Raising a lower bound with T1 and T2 operators, a few at a time: two S–H σ bonds of the sulfonium ion with its S–H2, S–H3 and S–H4 bonds stretched to 1.55 Å

The sulfonium ion (H₃S⁺, SMILES [SH3+]), with its S–H2, S–H3 and S–H4 bonds stretched from 1.36 to 1.55 Å. We keep 4 electrons in 4 atom-centred combinations of RHF/6-31G* orbitals, and freeze the other 14. They are 1 = sp(S→H2), 2 = s(H2), 3 = sp(S→H3), 4 = s(H3).

Let a_p and b_p remove an up and a down electron from orbital p, and E_pq = a_p†a_q + b_p†b_q. Then H = Σ h_pq E_pq + ½ Σ (pq|rs) (E_pq E_rs − δ_qr E_ps) is defined by these rounded integrals, with h_pq = h_qp and (pq|rs) = (qp|rs) = (rs|pq). Any others are set to zero. That can drop small repulsion integrals. With that and the rounding, this H is only a model of the active space. Energies are in millihartree.
h11 = −2037, h22 = −1705, h33 = −2037, h44 = −1705, h12 = −269, h13 = −136, h14 = −33, h23 = −33, h24 = −1, h34 = −269
(11|11) = 583, (11|22) = 386, (11|33) = 482, (11|44) = 296, (22|22) = 765, (22|33) = 296, (22|44) = 222, (33|33) = 583, (33|44) = 386, (44|44) = 765
(12|12) = 12, (13|13) = 46, (14|14) = 2, (23|23) = 2, (34|34) = 12
(11|12) = 18, (11|13) = 24, (11|23) = 2, (11|24) = −3, (11|34) = −4, (22|12) = 22, (22|13) = 21, (22|14) = 3, (22|23) = −3, (22|24) = −5, (33|12) = −4, (33|13) = 24, (33|14) = 2, (33|24) = −3, (33|34) = 18, (44|13) = 21, (44|14) = −3, (44|23) = 3, (44|24) = −5, (44|34) = 22
(12|13) = 6, (13|14) = −2, (13|23) = −2, (13|34) = 6

E₀ is the lowest energy of this finite-basis H for N↑ = 2 up and N↓ = 2 down electrons. Write u_p = a_p†a_p and d_p = b_p†b_p for the occupations. ⟨H⟩ is linear in the moments, the expectation values of normal-ordered products, which make up the reduced density matrices (RDMs). As H is real, we can take the state to be real, so that a product and its adjoint have the same moment. We also average every state over exchanging up and down, so that ⟨d1⟩ = ⟨u1⟩ and so on. Minimizing ⟨H⟩ over all values of the moments that meet a chosen set of necessary conditions is a semidefinite program, and gives a lower bound (the variational 2-RDM method, or bootstrap).

The N-representability conditions that we impose are:
- Sum rules: ⟨(N↑ − 2)X⟩ = ⟨(N↓ − 2)X⟩ = 0, where X is 1, a_p†a_q or b_p†b_q.
- The square O†O has ⟨O†O⟩ ≥ 0 for every real combination O of the operators in a chosen basis, so that their moment matrix ⟨A†B⟩ is positive semidefinite. It has a block for each way of changing N↑ and N↓, up to exchanging them: a†a (with b†b and 1), a†b, aa, ba, a†a†, a†b†, a and a†. Complete blocks give the P (pair), Q (hole pair) and G (particle–hole) conditions.

For a cubic operator O, the three-body terms cancel in the anticommutator {O†, O} = O†O + OO†, which we take as its square. So ⟨{O†, O}⟩ ≥ 0 is one more condition on the same moments (Erdahl). Cubic operators in the basis get blocks of their own, with entries ⟨{A†, B}⟩. The blocks are a†aa (with b†ba) and b†aa, which if complete give the T2 condition, and aaa and baa, which give T1. As in the T2′ condition, block a†aa can also take linear operators L′ and L″, through ⟨(O + L′)†(O + L′) + (O + L″)(O + L″)†⟩ ≥ 0.

This H is small enough to diagonalize, so we do that first. To make a trial state, we take the main kets of the exact lowest state, and optimize and round their amplitudes. This trial state, which we don't normalize, gives an upper bound. In its kets, pq creates the singlet pair a_p†b_q† + a_q†b_p†, and pp creates a_p†b_p†.
ψ = 500|12 34⟩ + 492|11 34⟩ + 492|12 33⟩ + 460|11 33⟩ + 301|11 44⟩ + 301|22 33⟩ + 277|12 44⟩ + 277|22 34⟩ + 147|22 44⟩ − 32|11 23⟩ − 32|14 33⟩ − 28|11 24⟩ − 28|24 33⟩ + 24|13 24⟩ − 11|11 22⟩ − 11|33 44⟩ + 4|13 22⟩ + 4|13 44⟩ + 3|14 22⟩ + 3|23 44⟩
Its energy is U ≈ −6220.332, and its correlation energy, counted from the determinant of its most occupied natural orbitals, is 38. The orbitals hold 1.20, 0.80, 1.20 and 0.80 electrons. By the gap we mean U minus the lower bound, and by a gain or loss a rise or fall of the lower bound. We also use E₀ to judge our progress and decide when to stop.

We start with every linear and quadratic operator in the basis. The bound is then −6221.187.

At each step we look for single operators or small groups that would rule out the current minimizer, and shortlist them, mainly by cheap estimates that use ψ. We try each candidate by solving again, and keep the one that raises the bound most per operator. Those that we show or work through are picked afterwards: the winner, and a sample that favours large gains and violations. Choices are made before rounding, and ties or very near ties are broken arbitrarily. Gains, losses and computed bounds follow from the rounded gaps, so a very small gain or loss shows as zero. Moments, matrix entries, weights and other diagnostics are each rounded from unrounded values, so they can disagree in the last digits, or show as zero when small. Numbers are computed in floating point unless they are called proved. Proved bounds are rounded outwards, and the windows between them come from the printed numbers, as do percentages. By the minimizer we mean the optimal moments, taken near their analytic centre if they aren't unique.

The dual solution is a certificate: it writes ⟨H⟩ as the bound plus nonnegative terms, such as weighted squares. A term's slack is its value in ψ, so the slacks add up to the gap and show where the bound, or ψ, falls short. In a tight certificate, an operator's square can therefore have a large weight only if the operator nearly annihilates ψ. A certificate's split into squares isn't unique, so squares that we quote in different places can come from different splits. If a square averages to −v at the minimizer, forcing it up to zero should raise the bound by about kv²/2, where k is its stiffness. A new operator often gains more than that, since it allows other squares too. One extra solve gives the stiffness of every square: 1/k = gᵀ(∇²Φ)⁻¹g, where g is the gradient of that average with respect to the independent moments, and Φ = −μ Σ log det is the interior-point solver's barrier, summed over the blocks and scalar inequalities, at the central path's point with μ = gap/200.

Step 1. The gap is 0.855. We try 22 candidates, and show 7.
Terms with most slack, taking at most one from each block: the square of u3 + d3 + 0.92 u4 − 2 + … with weight 323 has 0.30; the square of a1†b1 − a3†b3 − 0.83 a1†b2 + 0.83 a3†b4 + … with weight 105 has 0.15.
add | lowest eigenvector of the enlarged matrix | eigenvalue −v | eigenvector's square in ψ | k | kv²/2 | gain
a1†a4a3, u2a4, b1†b3a4, b2†b4a4, b4†b2a4 | 0.9 a1†a4a3 − 0.2 b2†b4a4 − 0.2 b1†b3a4 + 0.04 b4†b2a4 + … | −0.00066 | 0.0013 | 300000 | 0.065 | 0.054
a1†a4a3, b1†b3a4, b2†b4a4, b4†b2a4 | 0.9 a1†a4a3 − 0.3 b2†b4a4 − 0.2 b1†b3a4 + 0.04 b4†b2a4 | −0.00041 | 0.0017 | 230000 | 0.019 | 0.018
b1†a2a1, b1†a4a3, b2†a3a2, b3†a4a1, b3†a3a2 | 0.7 b1†a2a1 − 0.6 b1†a4a3 − 0.3 b3†a4a1 + 0.3 b3†a3a2 + … | −0.0016 | 0.00068 | 360000 | 0.46 | 0.364
b2†a2a1, b4†a4a1, b4†a3a2 | 0.9 b2†a2a1 + 0.3 b4†a3a2 − 0.2 b4†a4a1 | −0.00032 | 0.0013 | 210000 | 0.011 | 0.012
b1a2a1, b1a4a1, b3a4a1, b3a3a2, b1a4a3 | 0.7 b1a4a3 − 0.5 b1a2a1 − 0.3 b3a3a2 + 0.3 b3a4a1 + … | −0.0013 | 0.00086 | 340000 | 0.29 | 0.249
b1a2a1, b2a4a1, b3a4a1, b3a3a2, b1a4a3 | 0.7 b1a4a3 − 0.6 b1a2a1 − 0.3 b3a3a2 + 0.3 b3a4a1 + … | −0.0016 | 0.00068 | 360000 | 0.46 | 0.364
b2a2a1, b4a4a1, b2a3a2, b4a3a2, b2a4a3 | 0.7 b2a2a1 − 0.6 b2a4a3 − 0.3 b4a4a1 + 0.3 b4a3a2 + … | −0.0011 | 0.0013 | 210000 | 0.13 | 0.099
We keep b1†a2a1, b1†a4a3, b2†a3a2, b3†a4a1 and b3†a3a2.

Step 2. The gap is 0.491. We try 23 candidates.
Terms with most slack: the square of b1†a2a1 − 0.52 b1†a4a3 − 0.24 b3†a4a1 + 0.23 b3†a3a2 + … with weight 326 has 0.16; the square of u4 + d4 + 0.62 u3 − 1.25 + … with weight 254 has 0.09.
As a check, we then solve for each operator not yet in block b†aa, with these gains: b1†a3a1 → 0.002; b1†a4a1 → 0.104; b1†a3a2 → 0.140; b1†a4a2 → 0.060; b2†a2a1 → 0.082; b2†a3a1 → 0.149; b2†a4a1 → 0.014; b2†a4a2 → 0.100; b2†a4a3 → 0.022; b3†a2a1 → 0.003; b3†a3a1 → 0.000; b3†a4a2 → 0.000; b3†a4a3 → 0.006; b4†a2a1 → 0.001; b4†a3a1 → 0.000; b4†a4a1 → 0.000; b4†a3a2 → 0.000; b4†a4a2 → 0.001; b4†a4a3 → 0.002.
The best of these is also the best of our candidates. We keep b2†a3a1, which takes two electrons from sp(S→H2) and sp(S→H3) and puts one into s(H2).

Step 3. The gap is 0.342. We try 23 candidates, and show 10.
Terms with most slack: the square of u4 + d4 + 0.35 a3†a4 − 1.06 + … with weight 332 has 0.07; the square of b1†a2a1 − 0.59 b1†a4a3 − 0.22 b3†a4a1 + 0.22 b3†a3a2 + … with weight 347 has 0.040; the square of a3†b3† + 0.88 a1†b1† + 0.22 a3†b4† + 0.22 a4†b3† + … with weight 63 has 0.026.
The minimizer has ⟨u1d4⟩ = 0.2510 (0.2496 in ψ). For A = b1†a4a3, B = b1†a2a1, C = b2†a4a1 and D = b2†a3a2,
⟨{A†, A}⟩ = ⟨u1⟩ − ⟨u1d3⟩ − ⟨u1d4⟩ + ⟨u3u4⟩ = 0.001093
⟨{A†, B}⟩ = ⟨a1†a2†a4a3⟩ = −0.000831, ⟨{B†, B}⟩ = ⟨u1⟩ + ⟨u1u2⟩ − ⟨u1d1⟩ − ⟨u1d2⟩ = 0.00093
⟨{A†, C}⟩ = −⟨a1†b1†b3a2⟩ = −0.01231, ⟨{B†, C}⟩ = −⟨a1†b4†b2a2⟩ = 0.00533, ⟨{C†, C}⟩ = ⟨u2⟩ + ⟨u1u4⟩ − ⟨u1d2⟩ − ⟨u2d4⟩ = 0.1902
⟨{A†, D}⟩ = ⟨a1†b2†b4a2⟩ = −0.01440, ⟨{B†, D}⟩ = ⟨a1†b2†b1a3⟩ = 0.00750, ⟨{C†, D}⟩ = ⟨a1†a4†a3a2⟩ = 0.2293, ⟨{D†, D}⟩ = ⟨u2⟩ + ⟨u2u3⟩ − ⟨u2d2⟩ − ⟨u2d3⟩ = 0.291
So O = A + 0.7B + 0.15C − 0.08D has ⟨{O†, O}⟩ = −0.000086, against 0.000089 in ψ.
Adding b2†a4a1 would give the enlarged matrix the lowest eigenvalue −0.00011, whose eigenvector's square has stiffness 3800000, which suggests a gain of 0.023. It gains 0.028.
Other candidates:
add | eigenvector | −v | in ψ | k | kv²/2 | gain
b1†a4a1 | 0.8 b1†a2a1 − 0.5 b1†a4a3 − 0.2 b3†a4a1 + 0.05 b1†a4a1 + … | −0.000058 | 0.000040 | 5800000 | 0.010 | 0.017
b1†a3a2 | 0.7 b1†a4a3 − 0.7 b1†a2a1 + 0.2 b3†a4a1 − 0.08 b1†a3a2 + … | −0.000011 | 0.000059 | 5400000 | <0.001 | 0.001
b2†a4a1, b3†a3a1, b4†a3a1 | 0.7 b1†a4a3 − 0.5 b3†a4a1 − 0.4 b4†a3a1 − 0.2 b3†a3a1 + … | −0.00030 | 0.000021 | 1100000 | 0.050 | 0.067
b2†a4a2 | 0.8 b1†a2a1 − 0.5 b1†a4a3 + 0.2 b3†a3a2 − 0.04 b2†a4a2 + … | −0.000058 | 0.000039 | 5300000 | 0.009 | 0.017
b2†a4a3 | 0.8 b1†a4a3 + 0.5 b2†a4a3 + 0.1 b3†a4a1 − 0.1 b3†a3a2 + … | −0.000081 | 0.000056 | 900000 | 0.003 | 0.005
b2†a4a3, b3†a4a2, b4†a3a2 | 0.6 b2†a4a3 + 0.6 b1†a4a3 − 0.4 b1†a2a1 + 0.3 b3†a4a2 + … | −0.00029 | 0.000057 | 340000 | 0.014 | 0.015
b3†a4a3 | 0.7 b1†a2a1 − 0.5 b1†a4a3 + 0.4 b3†a4a3 + 0.1 b3†a3a2 + … | −0.00012 | 0.000066 | 1500000 | 0.011 | 0.022
b4†a4a2 | 0.7 b3†a3a2 + 0.5 b4†a4a2 + 0.4 b1†a2a1 − 0.3 b1†a4a3 + … | −0.00012 | 0.000073 | 620000 | 0.004 | 0.014
b4a2a1, b4a4a3 | 0.9 b4a4a3 + 0.5 b4a2a1 | −0.000013 | 0.00014 | 3300000 | <0.001 | 0.000
We keep b2†a4a1, which takes two electrons from sp(S→H2) and s(H3) and puts one into s(H2). The new certificate has b2†a4a1 in the square of b1†a4a3 + 0.39 b1†a2a1 + 0.13 b2†a4a1 − 0.023 b2†a3a1 + …, with weight 383, and its cross terms with b2†a4a1 supply −2.3 of the coefficient −8 of ⟨u1a3†a4⟩ in ⟨H⟩.

Step 4. The gap is 0.314. We try 23 candidates, and show 7.
Slack in each block or other part of the certificate, leaving out any that rounds to zero: a†a 0.167, a†b 0.025, aa 0.008, ba 0.022, a†a† 0.008, a†b† 0.045, b†aa 0.039.
The minimizer has ⟨u1d4⟩ = 0.2513 (0.2496 in ψ). For A = b4†a2a1, B = b3†a4a1, C = b4†a3a1 and D = b3†a3a1,
⟨{A†, A}⟩ = ⟨u4⟩ + ⟨u1u2⟩ − ⟨u1d4⟩ − ⟨u2d4⟩ = 0.000409
⟨{A†, B}⟩ = −⟨a2†b3†b4a4⟩ = 0.00498, ⟨{B†, B}⟩ = ⟨u3⟩ + ⟨u1u4⟩ − ⟨u1d3⟩ − ⟨u3d4⟩ = 0.19123
⟨{A†, C}⟩ = ⟨u1a2†a3⟩ − ⟨d4a2†a3⟩ = −0.00650, ⟨{B†, C}⟩ = −⟨a3†b3†b4a4⟩ = −0.17160, ⟨{C†, C}⟩ = ⟨u4⟩ + ⟨u1u3⟩ − ⟨u1d4⟩ − ⟨u3d4⟩ = 0.2065
⟨{A†, D}⟩ = −⟨a2†b3†b4a3⟩ = 0.00648, ⟨{B†, D}⟩ = ⟨u1a3†a4⟩ − ⟨d3a3†a4⟩ = −0.0156, ⟨{C†, D}⟩ = ⟨a3†a4⟩ − ⟨d1a3†a4⟩ − ⟨d3a3†a4⟩ = −0.1107, ⟨{D†, D}⟩ = ⟨u3⟩ + ⟨u1u3⟩ − ⟨u1d3⟩ − ⟨u3d3⟩ = 0.3104
So O = A − 0.32B − 0.31C − 0.15D has ⟨{O†, O}⟩ = −0.00012, against 0.00020 in ψ.
Adding b3†a3a1, b4†a2a1 and b4†a3a1 would give eigenvalue −0.00044 and stiffness 290000, so we expect 0.028. They gain 0.059, and separately they gain 0.000, 0.001 and 0.000.
Other candidates:
add | eigenvector | −v | in ψ | k | kv²/2 | gain
b1†a3a1, b3†a3a1, b4†a3a1 | 0.5 b3†a4a1 − 0.4 b1†a4a3 + 0.4 b2†a3a2 + 0.4 b4†a3a1 + … | −0.00044 | 0.000009 | 250000 | 0.024 | 0.064
b1†a4a1 | 0.9 b1†a2a1 − 0.4 b1†a4a3 − 0.2 b3†a4a1 + 0.05 b1†a4a1 + … | −0.000053 | 0.000011 | 5800000 | 0.008 | 0.016
b2†a4a2 | 0.9 b1†a2a1 − 0.4 b1†a4a3 − 0.2 b3†a4a1 − 0.04 b2†a4a2 + … | −0.000049 | 0.000010 | 6200000 | 0.007 | 0.015
b3†a3a1, b4†a3a1 | 0.6 b1†a4a3 − 0.5 b3†a4a1 − 0.5 b4†a3a1 − 0.3 b1†a2a1 + … | −0.00031 | 0.000019 | 880000 | 0.042 | 0.039
b3†a4a3 | 0.6 b1†a4a3 − 0.6 b1†a2a1 − 0.5 b3†a4a3 − 0.1 b3†a3a2 + … | −0.00013 | 0.000056 | 1100000 | 0.009 | 0.027
b4†a4a2 | 0.7 b3†a3a2 + 0.5 b4†a4a2 + 0.3 b1†a2a1 − 0.3 b1†a4a3 + … | −0.00011 | 0.000056 | 710000 | 0.004 | 0.014
We keep b3†a4a3, which takes two electrons from sp(S→H3) and s(H3) and puts one into sp(S→H3). The new certificate has b3†a4a3 in the square of b1†a2a1 + 0.28 b3†a4a3 + 0.13 b3†a3a2 − 0.12 b3†a4a1 − 0.1 b1†a4a3 + …, with weight 491, and its cross terms with b3†a4a3 supply 61 of the coefficient 96 of ⟨d3a1†a3⟩ in ⟨H⟩.

Step 5. The gap is 0.287. We try 23 candidates, and show 9.
The minimizer has ⟨u2d3⟩ = 0.2512 (0.2496 in ψ) and ⟨d1a2†a3⟩ = −0.0038 (−0.0042 in ψ; coefficient 8 in ⟨H⟩, counting every term with this moment). For A = b1†a2a1, B = b2†a3a2, C = b1†a3a1 and D = b3†a3a2,
⟨{A†, A}⟩ = ⟨u1⟩ + ⟨u1u2⟩ − ⟨u1d1⟩ − ⟨u1d2⟩ = 0.00078
⟨{A†, B}⟩ = ⟨a1†b2†b1a3⟩ = 0.007431, ⟨{B†, B}⟩ = ⟨u2⟩ + ⟨u2u3⟩ − ⟨u2d2⟩ − ⟨u2d3⟩ = 0.29061
⟨{A†, C}⟩ = ⟨u1a2†a3⟩ − ⟨d1a2†a3⟩ = −0.007680, ⟨{B†, C}⟩ = −⟨a1†b2†b1a2⟩ = −0.299736, ⟨{C†, C}⟩ = ⟨u1⟩ + ⟨u1u3⟩ − ⟨u1d1⟩ − ⟨u1d3⟩ = 0.31021
⟨{A†, D}⟩ = ⟨a1†b3†b1a3⟩ = −0.00847, ⟨{B†, D}⟩ = ⟨a2†a3⟩ − ⟨d2a2†a3⟩ − ⟨d3a2†a3⟩ = −0.00704, ⟨{C†, D}⟩ = −⟨a1†b2†b1a3⟩ = −0.00743, ⟨{D†, D}⟩ = ⟨u3⟩ + ⟨u2u3⟩ − ⟨u2d3⟩ − ⟨u3d3⟩ = 0.290
So O = A + 0.97B + 0.96C + 0.08D has ⟨{O†, O}⟩ = −0.00019, against 0.00043 in ψ.
Adding b1†a3a1 would give eigenvalue −0.00024 and stiffness 300000, so we expect 0.009. It gains 0.013.
Other candidates:
add | eigenvector | −v | in ψ | k | kv²/2 | gain
b1†a4a1 | 0.7 b1†a4a3 + 0.6 b3†a4a3 + 0.2 b3†a4a1 − 0.08 b1†a4a1 + … | −0.000048 | 0.00010 | 910000 | 0.001 | 0.002
b1†a4a2, b2†a4a2, b3†a4a2 | 0.7 b2†a4a1 + 0.5 b1†a4a2 − 0.3 b1†a2a1 + 0.2 b3†a4a3 + … | −0.00040 | 0.000031 | 410000 | 0.033 | 0.090
b1†a4a1, b1†a4a2 | 0.7 b2†a4a1 + 0.5 b1†a4a2 − 0.4 b1†a2a1 + 0.3 b1†a4a1 + … | −0.00034 | 0.000073 | 440000 | 0.025 | 0.060
b1†a4a1, b1†a4a2, b2†a4a3 | 0.7 b2†a4a1 + 0.5 b1†a4a2 − 0.4 b2†a4a3 − 0.3 b1†a2a1 + … | −0.00040 | 0.000075 | 430000 | 0.034 | 0.082
b1†a4a2 | 0.7 b1†a2a1 − 0.5 b3†a4a3 − 0.3 b1†a4a3 − 0.2 b1†a4a2 + … | −0.000070 | 0.000072 | 550000 | 0.001 | 0.004
b4†a2a1 | 0.9 b4†a2a1 + 0.4 b1†a2a1 − 0.1 b1†a4a3 − 0.1 b3†a4a3 + … | −0.000085 | 0.00017 | 450000 | 0.002 | 0.005
b4†a3a1 | 0.9 b1†a2a1 + 0.4 b3†a4a3 − 0.2 b1†a4a3 + 0.021 b4†a3a1 + … | −0.000016 | 0.0000085 | 24000000 | 0.003 | 0.007
b4†a4a2 | 0.7 b3†a3a2 + 0.5 b4†a4a2 − 0.3 b1†a4a3 + 0.2 b1†a2a1 + … | −0.00013 | 0.000038 | 730000 | 0.006 | 0.022
We keep b1†a4a2, b2†a4a2 and b3†a4a2. The new certificate has b2†a4a2 in the square of b2†a4a1 + 0.76 b1†a4a2 − 0.37 b2†a4a2 − 0.26 b2†a3a2 + …, with weight 264.

Step 6. The gap is 0.197. We try 22 candidates, and show 7.
Terms with most slack: the square of u4 + d4 + 0.45 a3†a4 − 1.07 + … with weight 258 has 0.044; the square of b3a3 + 0.8 b1a1 − 0.48 b4a3 − 0.48 b3a4 + … with weight 42 has 0.027; the square of a2†b1 + 0.97 a4†b3 + 0.74 a1†b1 + 0.61 a3†b3 + … with weight 32 has 0.016.
The minimizer has ⟨u2d3⟩ = 0.2506 (0.2496 in ψ) and ⟨d1a2†a3⟩ = −0.00390 (−0.00419 in ψ; coefficient 8 in ⟨H⟩). For A = b1†a2a1, B = b1†a3a1, C = b2†a3a2 and D = b3†a3a2,
⟨{A†, A}⟩ = ⟨u1⟩ + ⟨u1u2⟩ − ⟨u1d1⟩ − ⟨u1d2⟩ = 0.00077
⟨{A†, B}⟩ = ⟨u1a2†a3⟩ − ⟨d1a2†a3⟩ = −0.007833, ⟨{B†, B}⟩ = ⟨u1⟩ + ⟨u1u3⟩ − ⟨u1d1⟩ − ⟨u1d3⟩ = 0.30968
⟨{A†, C}⟩ = ⟨a1†b2†b1a3⟩ = 0.007575, ⟨{B†, C}⟩ = −⟨a1†b2†b1a2⟩ = −0.299577, ⟨{C†, C}⟩ = ⟨u2⟩ + ⟨u2u3⟩ − ⟨u2d2⟩ − ⟨u2d3⟩ = 0.29086
⟨{A†, D}⟩ = ⟨a1†b3†b1a3⟩ = −0.00838, ⟨{B†, D}⟩ = −⟨a1†b2†b1a3⟩ = −0.00757, ⟨{C†, D}⟩ = ⟨a2†a3⟩ − ⟨d2a2†a3⟩ − ⟨d3a2†a3⟩ = −0.00690, ⟨{D†, D}⟩ = ⟨u3⟩ + ⟨u2u3⟩ − ⟨u2d3⟩ − ⟨u3d3⟩ = 0.290
So O = A + 0.9B + 0.9C + 0.07D has ⟨{O†, O}⟩ = −0.00015, against 0.00039 in ψ.
Adding b1†a3a1 would give eigenvalue −0.00026 and stiffness 330000, so we expect 0.011. It gains 0.016.
Other candidates:
add | eigenvector | −v | in ψ | k | kv²/2 | gain
b1†a4a1, b2†a4a3, b4†a3a2 | 0.5 b1†a4a1 − 0.5 b2†a4a3 − 0.3 b3†a4a2 − 0.3 b4†a3a2 + … | −0.00050 | 0.000004 | 240000 | 0.030 | 0.093
b1†a4a1, b4†a3a2 | 0.6 b1†a4a1 − 0.4 b3†a4a3 + 0.4 b2†a4a2 − 0.3 b3†a4a2 + … | −0.00041 | 0.000008 | 240000 | 0.020 | 0.047
b2†a4a3 | 0.8 b2†a4a3 − 0.5 b3†a4a3 − 0.3 b1†a4a3 − 0.1 b2†a4a1 + … | −0.00018 | 0.000010 | 1200000 | 0.019 | 0.031
b3†a3a1 | 0.9 b3†a4a3 − 0.3 b2†a4a1 − 0.2 b1†a4a2 − 0.05 b3†a3a1 + … | −0.000053 | 0.0000079 | 2600000 | 0.004 | 0.004
b4†a2a1 | 0.9 b4†a2a1 − 0.3 b2†a4a1 − 0.3 b1†a4a2 + 0.1 b2†a4a2 + … | −0.00018 | 0.000032 | 630000 | 0.010 | 0.031
b4†a3a2 | 0.7 b3†a4a3 + 0.3 b3†a4a2 + 0.3 b4†a3a2 − 0.3 b2†a4a1 + … | −0.00012 | 0.000017 | 650000 | 0.005 | 0.009
We keep b1†a4a1, b2†a4a3 and b4†a3a2. To see why b1†a4a1 and b2†a4a2 go together, note that (b1†a4a1)†|12 33⟩ = −(b2†a4a2)†|12 33⟩. So this ket of ψ is annihilated by the adjoint of b1†a4a1 + b2†a4a2. Its square averages to 0.0008 in ψ, against 0.29 for b1†a4a1 alone. The new certificate has b1†a4a1 in the square of b1†a4a1 + 0.79 b2†a4a2 + 0.33 b1†a4a3 − 0.14 b3†a4a3 + …, with weight 156, and its cross terms with b1†a4a1 supply 43 of the coefficient 92 of ⟨a1†b3†b1a3⟩ in ⟨H⟩.

Step 7. The gap is 0.104. We try 15 candidates, and show 7.
Terms with most slack: the square of u4 + d4 + 0.77 a3†a4 + 0.77 b3†b4 + … with weight 129 has 0.033; the square of a1†b2 + 0.88 a4†b3 + 0.86 a3†b3 + 0.52 a2†b2 + … with weight 23 has 0.008; the square of a1†b1† + 0.7 a2†b2† + 0.64 a1†b2† + 0.64 a2†b1† + … with weight 142 has 0.007.
add | eigenvector | −v | in ψ | k | kv²/2 | gain
b1†a3a1 | 0.5 b2†a3a2 − 0.5 b1†a4a3 + 0.5 b1†a3a1 − 0.3 b2†a4a3 + … | −0.00013 | 0.000002 | 970000 | 0.008 | 0.018
b3†a2a1 | 0.9 b3†a2a1 + 0.2 b1†a4a1 + 0.2 b3†a4a2 + 0.2 b2†a4a2 + … | −0.00012 | 0.000012 | 1400000 | 0.010 | 0.032
b3†a3a1 | 0.6 b2†a4a3 − 0.5 b4†a3a2 − 0.4 b3†a4a2 − 0.1 b3†a3a1 + … | −0.00020 | 0.000009 | 1100000 | 0.022 | 0.035
b4†a2a1 | 0.7 b4†a2a1 + 0.5 b2†a4a1 + 0.3 b1†a4a2 − 0.2 b3†a4a2 + … | −0.00023 | 0.000010 | 490000 | 0.013 | 0.019
b4†a3a1 | 0.6 b2†a4a3 − 0.4 b4†a3a2 − 0.4 b3†a4a2 + 0.2 b4†a3a1 + … | −0.00017 | 0.000005 | 1500000 | 0.022 | 0.031
b4†a4a1 | 0.6 b2†a4a3 − 0.5 b4†a3a2 − 0.4 b3†a4a2 + 0.2 b4†a4a1 + … | −0.00020 | 0.000009 | 920000 | 0.018 | 0.028
b4†a4a3 | 0.8 b4†a4a3 − 0.4 b2†a4a3 − 0.3 b1†a4a3 + 0.2 b1†a4a2 + … | −0.00015 | 0.000001 | 1200000 | 0.014 | 0.016
We keep b3†a3a1, which takes two electrons from sp(S→H2) and sp(S→H3) and puts one into sp(S→H3).

Step 8. The gap is 0.069. We try 12 candidates, and show 8.
Slack by part: a†a 0.045, a†b 0.012, ba 0.002, a†b† 0.005, b†aa 0.005.
Terms with most slack: the square of u4 + d4 + 0.81 d2 − 1.39 + … with weight 79 has 0.019; the square of a1†b2 + 0.64 a2†b2 − 0.38 a2†b1 − 0.33 a1†b1 + … with weight 103 has 0.007.
add | eigenvector | −v | in ψ | k | kv²/2 | gain
b1†a3a1 | 0.5 b1†a3a1 + 0.5 b2†a3a2 + 0.4 b2†a4a1 + 0.4 b1†a4a2 + … | −0.000083 | 0.0000038 | 1600000 | 0.006 | 0.010
b1†a3a1, b4†a3a1, b4†a4a3 | 0.5 b4†a4a3 + 0.4 b3†a4a1 − 0.4 b1†a4a3 + 0.3 b2†a3a2 + … | −0.00021 | 0.000002 | 560000 | 0.012 | 0.037
b2†a2a1 | 0.8 b2†a2a1 − 0.3 b2†a4a3 + 0.3 b2†a4a1 − 0.2 b3†a4a2 + … | −0.000050 | 0.0000013 | 1600000 | 0.002 | 0.004
b3†a2a1 | 0.8 b3†a2a1 − 0.3 b4†a3a2 − 0.3 b3†a4a3 − 0.2 b3†a4a2 + … | −0.000071 | 0.0000009 | 2000000 | 0.005 | 0.011
b4†a2a1 | 0.7 b1†a2a1 + 0.7 b4†a2a1 − 0.1 b2†a3a2 − 0.1 b3†a4a2 + … | −0.000057 | 0.0000007 | 1700000 | 0.003 | 0.004
b4†a3a1 | 0.5 b1†a4a3 − 0.5 b3†a4a1 − 0.5 b4†a3a1 − 0.3 b3†a3a1 + … | −0.00012 | 0.000003 | 1500000 | 0.011 | 0.017
b4†a4a1 | 0.5 b4†a4a1 + 0.5 b3†a3a1 − 0.3 b3†a4a3 + 0.2 b3†a4a2 + … | −0.000060 | 0.0000012 | 1300000 | 0.002 | 0.005
b4†a4a3 | 0.8 b4†a4a3 − 0.3 b1†a4a3 − 0.3 b2†a4a3 + 0.2 b1†a4a2 + … | −0.00012 | 0.000003 | 1300000 | 0.009 | 0.014
We keep b4†a3a1, which takes two electrons from sp(S→H2) and sp(S→H3) and puts one into s(H3). Note that b3†a4a1|11 44⟩ = −b4†a3a1|11 33⟩. These kets have amplitudes 301 and 460 in ψ, so they cancel in b3†a4a1 + 0.65 b4†a3a1. Its square averages to 0.054 in ψ, against 0.19 for b3†a4a1 alone. The new certificate has b4†a3a1 in the square of b3†a4a1 + 0.88 b4†a3a1 + 0.46 b3†a3a1 + 0.3 b4†a3a2 + …, with weight 157.

With 16 operators added, the bound is −6220.384 and the gap is 0.052. We stop here, because little is left to gain in this way.

To judge what completing one block would gain, we can add up kv²/2 over the negative eigenvectors that it would have at the last minimizer:
block | lowest eigenvalue | Σ kv²/2 | gain
a†aa | −0.00033 | 0.16 | 0.051
b†aa | −0.00019 | 0.037 | 0.034
aaa | 0 | 0 | 0.000
baa | −0.00019 | 0.037 | 0.034
Completing every cubic block would leave a gap of 0.001.

To see which of the first 7 choices still matter, we take each out of the final basis in turn:
operators | gain when added | loss if removed now
b1†a2a1, b1†a4a3, b2†a3a2, b3†a4a1, b3†a3a2 | 0.364 | 0.239
b2†a3a1 | 0.149 | 0.061
b2†a4a1 | 0.028 | 0.048
b3†a4a3 | 0.027 | 0.002
b1†a4a2, b2†a4a2, b3†a4a2 | 0.090 | 0.080
b1†a4a1, b2†a4a3, b4†a3a2 | 0.093 | 0.102
b3†a3a1 | 0.035 | 0.021

The sum-of-squares certificate for the conditions that we chose, rounded to rational numbers and verified in exact arithmetic, proves E₀ ≥ −6220.384. These are some of its main squares:
weight | operator | slack
116 | d2 + 0.86 d4 + 0.7 u4 − 1.59 + … | 0.013
475 | b1†a2a1 + 0.11 b3†a3a2 − 0.11 b2†a3a2 + 0.1 b2†a4a1 + … | 0.0001
456 | b1†a4a3 + 0.14 b2†a4a1 + 0.07 b1†a4a1 − 0.06 b3†a3a2 + … | 0.0002
268 | b2†a4a1 + 0.81 b1†a4a2 − 0.25 b2†a4a2 − 0.22 b2†a3a2 + … | 0.001
167 | b3†a4a1 + 0.83 b4†a3a1 + 0.43 b3†a3a1 + 0.25 b4†a3a2 + … | 0.001
131 | b1†a4a1 + 0.89 b2†a4a2 − 0.17 b3†a4a3 + 0.11 b2†a3a1 + … | 0.0001
Note that (b2†a4a1)†|22 33⟩ = −(b1†a4a2)†|11 33⟩. These kets have amplitudes 301 and 460 in ψ, so they cancel in the adjoint of b2†a4a1 + 0.65 b1†a4a2. Its square averages to 0.053 in ψ, against 0.19 for b2†a4a1 alone.

With the trial state, we have proved −6220.384 ≤ E₀ ≤ −6220.332, a window of 0.052, or 0.14% of ψ's correlation energy. Our earlier diagonalization gave E₀ ≈ −6220.333, so the lower bound is off by 0.051 and the upper by 0.001.